Ground-state bootstrap of three coupled Kerr oscillators with two- and three-photon driving

Bosonic modes a, b and c have, with no cut-off on the number of quanta,
  H = a†²a² + 2a†a − 0.5(a†³ + a³) + 2b†²b² − b†b − 2(b†² + b²) + c†²c² − 2c†c + 0.5(a†b† + ab) − 0.5b†c†bc.
Bound its lowest eigenvalue E₀ on both sides.

Bounds, including derived ones, are rounded outwards (lower ones down, upper ones up). Widths, growth factors and percentages come from the printed numbers.

H conserves c†c. Means are taken in a ground state, averaged over all phase rotations that fix H and complex conjugation, so they are real. The equations of motion are
  [a, H] = 2a†a² − 1.5a†² + 2a + 0.5b†
  [b, H] = 4b†b² − 0.5c†bc + 0.5a† − 4b† − b
  [c, H] = −0.5b†bc + 2c†c² − 2c
Stationarity, ⟨[O, H]⟩ = 0, gives
  O = a: 2⟨a†a²⟩ − 1.5⟨a²⟩ + 2⟨a⟩ + 0.5⟨b⟩ = 0
  O = b: 4⟨b†b²⟩ − 0.5⟨c†bc⟩ + 0.5⟨a⟩ − 5⟨b⟩ = 0
  O = a²: 4⟨a†a³⟩ − 3⟨a†a²⟩ + 6⟨a²⟩ + ⟨b†a⟩ − 3⟨a⟩ = 0
  O = a†b: −2⟨a†b†a²⟩ + 4⟨b†²ab⟩ − 0.5⟨b†c†ac⟩ + 1.5⟨a²b⟩ + 0.5⟨a²⟩ − 4⟨ab⟩ − 3⟨b†a⟩ − 0.5⟨b²⟩ = 0
  O = ab: 2⟨a†a²b⟩ + 4⟨b†ab²⟩ − 0.5⟨c†abc⟩ − 1.5⟨b†a²⟩ + 0.5⟨a†a⟩ + ⟨ab⟩ − 4⟨b†a⟩ + 0.5⟨b†b⟩ + 0.5 = 0
No operator lowers the ground energy, so ⟨O†[H, O]⟩ ≥ 0:
  O = a: −2⟨a†²a²⟩ + 1.5⟨a³⟩ − 2⟨a†a⟩ − 0.5⟨ab⟩ ≥ 0
  O = a†: 2⟨a†²a²⟩ − 1.5⟨a³⟩ + 6⟨a†a⟩ + 0.5⟨ab⟩ + 2 ≥ 0
  O = b: −4⟨b†²b²⟩ + 0.5⟨b†c†bc⟩ − 0.5⟨ab⟩ + 4⟨b²⟩ + ⟨b†b⟩ ≥ 0
  O = b†: 4⟨b†²b²⟩ − 0.5⟨b†c†bc⟩ + 0.5⟨ab⟩ − 4⟨b²⟩ + 7⟨b†b⟩ − 0.5⟨c†c⟩ − 1 ≥ 0
  O = a†a: 4.5⟨a³⟩ − 0.5⟨ab⟩ ≥ 0
  O = a†b: 2⟨a†²b†a²b⟩ − 4⟨a†b†²ab²⟩ + 0.5⟨a†b†c†abc⟩ − 1.5⟨b†a³b⟩ − 0.5⟨a†a²b⟩ + 4⟨a†ab²⟩ + 7⟨a†b†ab⟩ + 0.5⟨b†ab²⟩ − 4⟨b†²b²⟩ + 0.5⟨b†c†bc⟩ − ⟨ab⟩ + 4⟨b²⟩ + 3⟨b†b⟩ ≥ 0

With squares only, the optimum has ⟨(c†c − 1)(c†c − 2)⟩ = −0.058, which no whole number of quanta allows. Imposing the sign of such products, near the mean numbers that diagonalization gives for the Kerr modes and their total, closes 2.1% of its distance from the best upper bound found below.

By themselves, squares O†O with O above degree 2 add nothing, since their leading terms can't cancel. They count in the rows that impose both ⟨O†O⟩ ≥ 0 and ⟨O†[H, O]⟩ ≥ 0, which do not use the products. The table has the least and greatest ⟨H⟩ that the constraints allow, for all O up to a degree, from exactly checked semidefinite duals. The width between them is relative to 2.10, the best upper bound's gain over the best coherent state, whose energy is about −5.106.

constraints | free moments | lower | upper | width | seconds
squares only | 47 | −7.3888 | none | — | 0.08
squares and such products | 47 | −7.3850 | none | — | 0.1
both, degree 2 | 78 | −7.3888 | −2.37 | 2.4 | 0.3
both, degree 3 | 227 | −7.32 | −6.49 | 0.40 | 7

A trial state with 18 oscillator states a mode gives E₀ ≤ −7.21. With constraints left out at degree 3, each bound's distance from the opposite end of the best interval, [−7.32, −7.21], grows by the factor in brackets:

restriction | lower | upper
O above degree 2 only annihilates | −7.381 (×1.6) | −3.61 (×4.5)
O above degree 2 has at most one creation operator | −7.35 (×1.3) | −4.02 (×4.0)
no O above degree 2 mixes modes | −7.37 (×1.5) | −6.03 (×1.6)
⟨O†[H, O]⟩ ≥ 0 only to degree 2, stationarity kept | −7.32 (×1.0) | −4.14 (×3.8)
⟨O†O⟩ only to degree 2 | −7.388 (×1.6) | −5.39 (×2.3)

With ⟨H⟩ at most the trial state's energy, the constraints bound other means, beside uncertified values.

mean of | certified at degree 3 | an optimum with squares only
a†a | [0.108, 0.171] | 0.13
b†b | [1.58, 1.75] | 1.75
c†c | [1.59, 2.26] | 1.94
a†²a² | [0.097, 0.126] | 0.12
a† + a | [−0.5, 0.6] | 0.11
a†² + a² | [−0.05, 0.34] | 0.17
a†b + b†a | [−0.83, −0.59] | −0.74
a†b† + ab | [−0.97, −0.75] | −0.87
a†b†ab | [0.21, 0.34] | 0.27

The best coherent state, rounded to a = 0.4, b = −1.2 and c = −1.2, gives E₀ ≤ −5.094. On the Fock states |0, 1, 2⟩, |0, 3, 2⟩, |0, 5, 2⟩, |1, 2, 2⟩, |1, 4, 2⟩,
  H = [−4, −2√6, 0, 0.5√2, 0; −2√6, 4, −4√5, 0, 1; 0, −4√5, 28, 0, 0; 0.5√2, 0, 0, 0, −4√3; 0, 1, 0, −4√3, 16],
and the vector (1, 0.58, 0.15, −0.18, −0.08) gives E₀ ≤ −6.94. The ratio ⟨a†²a²⟩/⟨a†a⟩² is in [3.3, 10.9], so the quanta are bunched.